Bound states of a network with nine attractive vertices and two leads

The wires are AB, BC, BD, CE, CF, DK, EG, GH, HI, HM of length 1; HJ, IL, JK, KM, LM of length 2. Half-infinite leads start at B and M. A continuous ψ has the energy ∫ψ′² + Σαψ(vertex)², with α = −2 at A, C, D, E, I and L; α = −1 at F, G and J; α = 0 at B, H, K and M. Count the levels λ = −κ² below the continuum, and bound them.

Bounds on λ and κ are rounded outwards (lower ones down, upper ones up), and for the supersolution κ coth κℓ is rounded down and κ/sinh κℓ up. Percentages and factors come from the printed bounds, and are rounded up.

For given vertex values, named after the vertices, the least energy is approached with ψ linear on the wires and nearly constant on the leads:

−A² + 3B² + C² + G² + 7H²/2 − I²/2 + 2K² − L² + 2M² − 2AB − 2BC − 2BD − 2CE − 2CF − 2DK − 2EG − 2GH − 2HI − HJ − 2HM − IL − JK − KM − LM
= −(A + B)² + 4(B − C/4 − D/4)² − (1/4)(D + C + 4K)² + (G − E − H)² − (E + C + H)² − (1/2)(I + 2H + L)² − (1/2)(L − 2H + M)² + (5/2)(M − 4H/5 − K/5)² + 2(C − F/2 + H/2 + K/2)² − (1/2)(F − H − K)² + (59/10)(H − 5J/59 − 4K/59)² − (5/118)(J + 63K/5)² + (63/5)K².

With seven negative squares, there are exactly seven negative levels.

Cutting every wire at its midpoint lowers all levels, and forcing ψ = 0 at a vertex's neighbours raises the lowest. Either way, each attractive vertex is left at the centre of a star, whose κ solves one equation.

vertex | cut star | pinned star
A | κ[tanh(κ/2)] = 2, κ ≤ 2.4 | κ[coth(κ)] = 2, κ ≥ 1.91
C | κ[3 tanh(κ/2)] = 2, κ ≤ 1.223 | unbound: Σ1/ℓ = 3 ≥ 2
D, E | κ[2 tanh(κ/2)] = 2, κ ≤ 1.544 | unbound: Σ1/ℓ = 2 ≥ 2
F | κ[tanh(κ/2)] = 1, κ ≤ 1.544 | unbound: Σ1/ℓ = 1 ≥ 1
G | κ[2 tanh(κ/2)] = 1, κ ≤ 1.044 | unbound: Σ1/ℓ = 2 ≥ 1
I | κ[tanh(κ/2) + tanh(κ)] = 2, κ ≤ 1.362 | κ[coth(κ) + coth(2κ)] = 2, κ ≥ 0.742
J | κ[2 tanh(κ)] = 1, κ ≤ 0.772 | unbound: Σ1/ℓ = 1 ≥ 1
L | κ[2 tanh(κ)] = 2, κ ≤ 1.2 | κ[2 coth(2κ)] = 2, κ ≥ 0.957

So −5.76 ≤ λ₁ ≤ −3.64.

For given vertex values, the least energy plus κ²∫ψ² is a quadratic form. Its matrix Q has the diagonal α + κ×(leads) + Σκ coth κℓ and the off-diagonals −κ/sinh κℓ. At κ = 1.97, (κ coth κℓ, κ/sinh κℓ) is (2.048, 0.561) for ℓ = 1; (1.971, 0.077) for ℓ = 2. Rounded down and applied to (24, 2, 1, 1, 1, 1, 1, 1, 1, 1, 1, 1, 1), Q gives

A: 0.048×24 − 0.561×2 = 0.03
B: 8.114×2 − 0.561×(24 + 1 + 1) = 1.642
C: 4.144×1 − 0.561×(2 + 1 + 1) = 1.9
D: 2.096×1 − 0.561×(2 + 1) = 0.413
E: 2.096×1 − 0.561×(1 + 1) = 0.974
F: 1.048×1 − 0.561×1 = 0.487
G: 3.096×1 − 0.561×(1 + 1) = 1.974
H: 8.115×1 − 0.561×(1 + 1 + 1) − 0.077×1 = 6.355
I: 2.019×1 − 0.561×1 − 0.077×1 = 1.381
J: 2.942×1 − 0.077×(1 + 1) = 2.788
K: 5.990×1 − 0.561×1 − 0.077×(1 + 1) = 5.275
L: 1.942×1 − 0.077×(1 + 1) = 1.788
M: 7.960×1 − 0.561×1 − 0.077×(1 + 1) = 7.245

Such a positive vector with no negative row (a supersolution) makes Q positive semidefinite, so λ₁ ≥ −3.8809. In general Q has one negative pivot for each level below −κ². Take the pivots from A to M.

At κ = 1.962 they are 0.041, 0.382, 3.29, 1.04, 1.97, 0.919, 2.92, 7.98, 1.96, 2.93, 5.65, 1.92, 7.89, and at 1.961 the negative one is D's −0.46, so −3.8495 ≤ λ₁ ≤ −3.8455.
At κ = 1.246 they are −0.529, 6.81, 2.32, 0.848, 0.678, 0.104, 0.148, 1.55, 0.341, 1.47, 2.18, 0.368, 2.87, and at 1.245 the negative ones are A's −0.53 and I's −0.38, so −1.5526 ≤ λ₂ ≤ −1.5500.
At κ = 1.083 they are −0.637, 6.25, 1.98, 0.611, 0.377, −0.311, 1.81, 4.82, 0.333, 1.20, 2.43, 0.033, 0.465, and at 1.082 the negative ones are A's −0.64, F's −0.32 and M's −0.013, so −1.1729 ≤ λ₃ ≤ −1.1707.
At κ = 0.829 they are −0.781, 5.51, 1.51, 0.279, −0.116, 2.31, 0.441, 2.73, −0.182, 0.807, 0.114, 0.121, 1.85, and at 0.828 the negative ones are A's −0.78, E's −0.12, I's −0.19 and M's −0.092, so −0.6873 ≤ λ₄ ≤ −0.6855.
At κ = 0.793 they are −0.799, 5.42, 1.45, 0.237, −0.194, 1.44, 0.250, 1.21, −0.611, 0.735, −0.573, 0.020, 1.61, and at 0.792 the negative ones are A's −0.80, E's −0.20, I's −0.66, K's −0.60 and M's −3.4, so −0.6289 ≤ λ₅ ≤ −0.6272.
At κ = 0.642 they are −0.866, 5.05, 1.23, 0.070, −0.689, 0.505, −0.797, 5.25, −0.284, 0.486, −6.16, 0.012, 0.777, and at 0.641 the negative ones are A's −0.87, E's −0.70, G's −0.81, I's −0.29, K's −6.3 and M's −0.33, so −0.4122 ≤ λ₆ ≤ −0.4108.
At κ = 0.232 they are −0.982, 4.29, 0.824, −0.257, −0.860, 0.055, −17.2, 3.65, −0.716, 0.031, −0.276, 5.93, 0.136, and at 0.231 the negative ones are A's −0.98, D's −0.26, E's −0.86, G's −17, I's −0.72, K's −0.45 and M's −0.011, so −0.05383 ≤ λ₇ ≤ −0.05336.

Against those upper bounds, κ² of the deepest cut stars overstates the binding energies by at most 50%, 54%, a factor of 2.1, a factor of 3.5, a factor of 3.0, a factor of 3.7 and a factor of 27, and the supersolution, with κ set just above the numerical ground state's, overstates the first by at most 0.93%.

With R the inverse of the zero-energy form's matrix, changing one α by −1/Rᵥᵥ makes that form singular, and a level passes through zero.

vertex | α | Rᵥᵥ | the count becomes
A | −2 | −58/63 | 6 for α ≥ −53/58 ≈ −0.914
B | 0 | 5/63 | 8 for α < −63/5
C | −2 | 0 | 7 for every α
D | −2 | −172/63 | 6 for α ≥ −281/172 ≈ −1.63
E | −2 | −58/63 | 6 for α ≥ −53/58 ≈ −0.914
F | −1 | −2 | 6 for α ≥ −1/2
G | −1 | 0 | 7 for every α
H | 0 | 5/63 | 8 for α < −63/5
I | −2 | −169/63 | 6 for α ≥ −275/169 ≈ −1.63
J | −1 | −11 | 6 for α ≥ −10/11 ≈ −0.909
K | 0 | 5/63 | 8 for α < −63/5
L | −2 | −13/9 | 6 for α ≥ −17/13 ≈ −1.31
M | 0 | 3/7 | 8 for α < −7/3